Chiral XY chain with a biquadratic coupling in the potential 0.6(1 − cos x) + 0.1(1 − cos 3x)

An infinite classical chain has planar spins at angles xᵢ, and H = Σ [W(xᵢ₊₁ − xᵢ) + V(xᵢ)], with W(d) = 1 − cos(d − a) + 0.5(1 − cos 2d) and V(x) = 0.6(1 − cos x) + 0.1(1 − cos 3x). Bound the least energy per site, E₀, over all configurations and mean twists, for a = 40°, 65°, 100°, 120°, 140° and 165°.

Bounds are rounded outwards (lower ones down, upper ones up). Gaps come from the printed bounds.

Give the link from x to y the energy W(y − x) + (V(x) + V(y))/2 + u(y) − u(x). For any bounded u the last two terms telescope, so the cheapest link bounds E₀ from below. The symmetry (x, y) → (−y, −x) allows an odd u, so take u = Σ bₘ sin mx, with m = 1 to n. A linear program chooses the bₘ, and interval arithmetic on a refined grid, with a bound on the curvature between its points, proves each minimum. By periodicity only |y − x − a| ≤ π matters.

For a = 40°, the trial state, from a search of periodic ones, has every x = 0°. It gives E₀ ≤ 0.23396, while states with mean steps of 51.4° and 60° lie 249% and 291% higher (such comparisons use unrounded energies, and omit rivals with periods over 7 sites, which can lie closer or slightly lower). With u = 0 a cheapest link runs from about −6° to 6°, and changes sin x by 0.21, which a chain cannot do on average. Percentages are relative to the upper bound.

n | bₘ | lower bound | gap
0 | – | 0.1684 | 28%
1 | 0.65 | 0.23394 | 0.0085%

For a = 65°, the trial state has every x = 0°. It gives E₀ ≤ 0.57739, while states with mean steps of 51.4° and 60° lie 58% and 68% higher. With u = 0 a cheapest link runs from about −9° to 9°, and changes sin x by 0.31.

n | bₘ | lower bound | gap
0 | – | 0.431 | 25%
1 | 0.7 | 0.56981 | 1.3%
2 | 0.7, 0.1 | 0.57737 | 0.0035%

For a = 100°, the trial state takes x = 8.8°, 24.6°, 180°, 335.4°, 351.2°, 360° and repeats 360° further on, a mean step of 60°. It gives E₀ ≤ 1.15565, while states with mean steps of 51.4° and 72° lie 0.059% and 0.23% higher. With u = 0 a cheapest link runs from about −13° to 13°, and changes sin x by 0.45.

n | bₘ | lower bound | gap
0 | – | 0.954 | 17%
1 | 0.175 | 1.026 | 11%
2 | 0.175, 0.167 | 1.1217 | 2.9%
3 | 0.0619, 0.1526, 0.0847 | 1.1434 | 1.1%
5 | not listed | 1.15219 | 0.30%
8 | not listed | 1.15535 | 0.026%

For a = 120°, the trial state takes x = 0°, 155.5°, 324°, 476.7°, 641.7°, 798.3°, 963.3°, 1116°, 1284.5° and repeats 1440° further on, a mean step of 160°. It gives E₀ ≤ 1.03733, while states with mean steps of 154.3° and 120° lie 0.77% and 11% higher. With u = 0 a cheapest link runs from about −125° to 27°, and changes sin x by 1.3. A step is skipped if the linear program's unrounded optimum gains under 0.1% on the step before.

n | bₘ | lower bound | gap
0 | – | 0.920 | 11%
1 | 0.057 | 0.9865 | 4.9%
2 | – | gains under 0.1% | –
3 | 0.055, −0.016, 0.027 | 1.0259 | 1.1%
5 | not listed | 1.03386 | 0.33%
8 | not listed | 1.03693 | 0.039%

For a = 140°, the trial state has 13 relaxed values of x (not listed) and repeats 2160° further on, a mean step of 166.2°. It gives E₀ ≤ 0.84857, while states with mean steps of 154.3° and 180° lie 6.5% and 7.8% higher. With u = 0 a cheapest link runs from about −129° to 31°, and changes sin x by 1.3.

n | bₘ | lower bound | gap
0 | – | 0.7669 | 9.6%
1 | 0.039 | 0.8128 | 4.2%
2 | – | gains under 0.1% | –
3 | 0.0369, −0.0162, 0.0165 | 0.83975 | 1.0%
5 | not listed | 0.84589 | 0.32%
8 | not listed | 0.84813 | 0.052%

For a = 165°, the trial state has 37 relaxed values of x (not listed) and repeats 6480° further on, a mean step of 175.1°. It gives E₀ ≤ 0.71253, while states with mean steps of 180° and 154.3° lie 0.56% and 25% higher. With u = 0 a cheapest link runs from about −134° to 35°, and changes sin x by 1.3.

n | bₘ | lower bound | gap
0 | – | 0.6772 | 5.0%
1 | 0.017 | 0.6978 | 2.1%
2 | 0.0154, −0.0279 | 0.6987 | 1.9%
3 | 0.0157, −0.0329, 0.0040 | 0.70553 | 0.98%
5 | not listed | 0.71016 | 0.33%
8 | not listed | 0.71215 | 0.053%

The lower bounds took 7 s.